Exactly solvable pieces for the spin-1/2 Heisenberg model on the stacked breathing kagome lattice, J = (−1, 1/2, 1)

Spins 1/2 sit on the infinite stacked breathing kagome lattice (identical layers directly above each other). Its 3D cell has three sites (A1 to A3), and A2(1,−1,0) is A2 shifted by (1,−1,0) cells. Each cell's nine bonds form three symmetry classes:
class 1, J₁ = −1: A1–A2, A1–A3, A2–A3 (in a layer, making triangles)
class 2, J₂ = 1/2: A1–A2(1,−1,0), A1–A3(0,−1,0), A2–A3(−1,0,0) (in a layer, making triangles)
class 3, J₃ = 1: A1–A1(0,0,1), A2–A2(0,0,1), A3–A3(0,0,1) (between layers, making chains)
H = Σ J Sᵢ·Sⱼ counts each bond once, with ħ = 1. Bound the ground-state energy per site, e.

Decimal bounds are rounded outwards (lower ones down, upper ones up). Gaps and percentages come from the printed numbers.

Let cₖ be the mean of ⟨S·S⟩ over class k. The classes have 1, 1 and 1 bonds per site, so e = −c₁ + (1/2)c₂ + c₃. An operator inequality on a small piece, averaged over its symmetry copies, constrains c₁, c₂ and c₃ in any state. Minimizing e under such constraints gives a lower bound. A piece's sites are numbered as listed, and a sum of spins shares its letter with its quantum number.

Single bonds allow −3/4 ≤ c₁, c₂, c₃ ≤ 1/4, so e ≥ −11/8, with the optimum c = (1/4, −3/4, −3/4).

Stars.
(a) On the three-arm star {A1, A1(0,0,1), A1(0,0,−1), A3(0,−1,0)}, K = S₂+S₃+S₄ and T = S₁+K give S₁·K = (1/2)T(T+1) − (1/2)K(K+1) − 3/8, with minimum −5/4 at (K, T) = (3/2, 1) (next −3/4 at (1/2, 0), then 1/4 at (1/2, 1)). Its bonds 1–4 (class 2) and 1–2, 1–3 (class 3) give c₂ + 2c₃ ≥ −5/4, which the last optimum's −9/4 violates.
By c₁ ≤ 1/4 and (a), e = (−c₁) + (1/2)(c₂ + 2c₃) ≥ −1/4 − 5/8 = −7/8, now at c = (1/4, −1/4, −1/2).

Simplices.
(b) On the triangle {A1, A3(0,−1,0), A2(1,−1,0)}, T = S₁+S₂+S₃ gives S₁·S₂ + S₁·S₃ + S₂·S₃ = (1/2)T(T+1) − 9/8, with minimum −3/4 at T = 1/2 (next 3/4 at 3/2). Its three bonds of class 2 give 3c₂ ≥ −3/4, which the last optimum's −3/4 just meets.
They gain nothing, as c = (1/4, −1/4, −1/2) still satisfies both inequalities kept for these pieces. The other is 3c₁ ≥ −3/4, from equal weights on the triangle {A1, A2, A3}.

Complete multipartite pieces.
(c) On the square {A1, A3(0,−1,1), A1(0,0,1), A3(0,−1,0)} (opposite corners first), K = S₁+S₂, L = S₃+S₄ and T = K+L give K·L = (1/2)T(T+1) − (1/2)L(L+1) − (1/2)K(K+1), with minimum −2 at (K, L, T) = (1, 1, 0) (next −1 at (1, 1, 1)). Its bonds 1–4, 2–3 (class 2) and 1–3, 2–4 (class 3) give 2c₂ + 2c₃ ≥ −2, which the last optimum's −3/2 satisfies.
They gain nothing, as c = (1/4, −1/4, −1/2) still satisfies both inequalities kept for these pieces. The other is 2c₁ + 2c₃ ≥ −2, from equal weights on the square {A1, A2(0,0,1), A2, A1(0,0,1)} (opposite corners first).

Pieces with weighted inner bonds.
(d) On the 5-site piece {A1, A1(0,0,1), A1(0,0,−1), A3(0,−1,0), A2(1,−1,0)}, K = S₄+S₅, L = S₂+S₃+K and T = S₁+L give 2S₁·L + S₄·S₅ = T(T+1) − L(L+1) + (1/2)K(K+1) − 3/2, with minimum −11/4 at (K, L, T) = (0, 1, 1/2) and (1, 2, 3/2) (next −7/4 at (1, 1, 1/2)). Its bonds 1–4, 1–5, 4–5 (class 2) and 1–2, 1–3 (class 3), counted with their weights, give 5c₂ + 4c₃ ≥ −11/4, which the last optimum's −13/4 violates.
The new optimum also rests on a piece of an earlier kind.
(e) On the two-arm star {A1, A1(0,0,1), A1(0,0,−1)}, K = S₂+S₃ and T = S₁+K give S₁·K = (1/2)T(T+1) − (1/2)K(K+1) − 3/8, with minimum −1 at (K, T) = (1, 1/2) (next 0 at (0, 1/2), then 1/2 at (1, 3/2)). Its two bonds of class 3 give 2c₃ ≥ −1, which the last optimum's −1 just meets.
By c₁ ≤ 1/4, (e) and (d), e = (−c₁) + (3/10)(2c₃) + (1/10)(5c₂ + 4c₃) ≥ −1/4 − 3/10 − 11/40 = −33/40, now at c = (1/4, −3/20, −1/2).

Trial states give upper bounds.
Point the spins in a plane, with A1 at 0°, A2 at 0°, A3 at 0°, and turn them by 120°, 240° and 180° per cell along the three axes. Then c₁ = (1/4)cos 0°, c₂ = (1/4)cos 120° and c₃ = (1/4)cos 180°, so e ≤ −9/16 = −0.5625.
Put the whole cell up, reversing with each step along the second or third axis. Then 0 of 3, 2 of 3 and 3 of 3 bonds are antiparallel, so c = (1/4, −1/12, −1/4) and e ≤ −13/24 < −0.5416.
On each antiparallel bond of class 3, with i up and j down, now apply exp(−2iθ SˣᵢSʸⱼ), and write s = sin θ, u = cos θ. These gates commute, and a partner of spin S shortens a site's mean spin by u^(2S). Summing 2S over a site's partners gives m = 2. With g = uᵐ⁻¹, a gated bond's ⟨S·S⟩ is multiplied by gᵢgⱼ + s(gᵢ + gⱼ), and any other's by u^(2S) for each partner that its ends don't share:
  c₁ = (1/4)u⁴
  c₂ = −(1/12)u⁴
  c₃ = −(1/4)u² − (1/2)su
At s = 0.28, c ≈ (0.2123, −0.0708, −0.3648) and e ≤ −0.6125.

Each row keeps the pieces above it, except in the last column. Gaps run from the exact fractions above to the −0.6125 of the gated state, relative to its magnitude.
pieces added | inequalities kept for these pieces (the strongest for each left side) | e ≥ | gap | e ≥ from these and single bonds
single bonds | 6 | −1.3750 | 124% | −1.3750
stars | 16 | −0.8750 | 43% | −0.8750
simplices | 2 | −0.8750 | 43% | −1.1250
complete multipartite pieces | 2 | −0.8750 | 43% | −1.1250
pieces with weighted inner bonds | 30 | −0.8250 | 35% | −0.9750
The last column also rests on:
  for simplices, e = (−c₁) + c₃ + (1/6)(3c₂) ≥ −1/4 − 3/4 − 1/8 = −9/8
  for complete multipartite pieces, e = (−c₁) + (1/2)c₃ + (1/4)(2c₂ + 2c₃) ≥ −1/4 − 3/8 − 1/2 = −9/8
  for pieces with weighted inner bonds, e = (−c₁) + (3/5)c₃ + (1/10)(5c₂ + 4c₃) ≥ −1/4 − 9/20 − 11/40 = −39/40
Of the inequalities kept in all rows together, 43 aren't printed above, as no bound in the table needs them.

So −0.8250 ≤ e ≤ −0.6125. The gated state leaves slack 0.0377 in c₁ ≤ 1/4, 0.2704 in (e) and 0.9368 in (d). Multiplied by 1, 3/10 and 1/10, that is 18%, 38% and 44% of the gap of 0.2125. With e ≤ −0.6125, single bonds and the lettered inequalities force c₁ ≥ 0.037; c₂ ≥ −0.250; −0.500 ≤ c₃ ≤ −0.237.

Varying J₂ alone needs no new inequality. The bound is then a broken line:
J₂ | optimal c | e ≥
0 to 5/4 | (1/4, −3/20, −1/2) | −3/4 − (3/20)J₂
5/4 to 2 | (1/4, −1/4, −3/8) | −5/8 − (1/4)J₂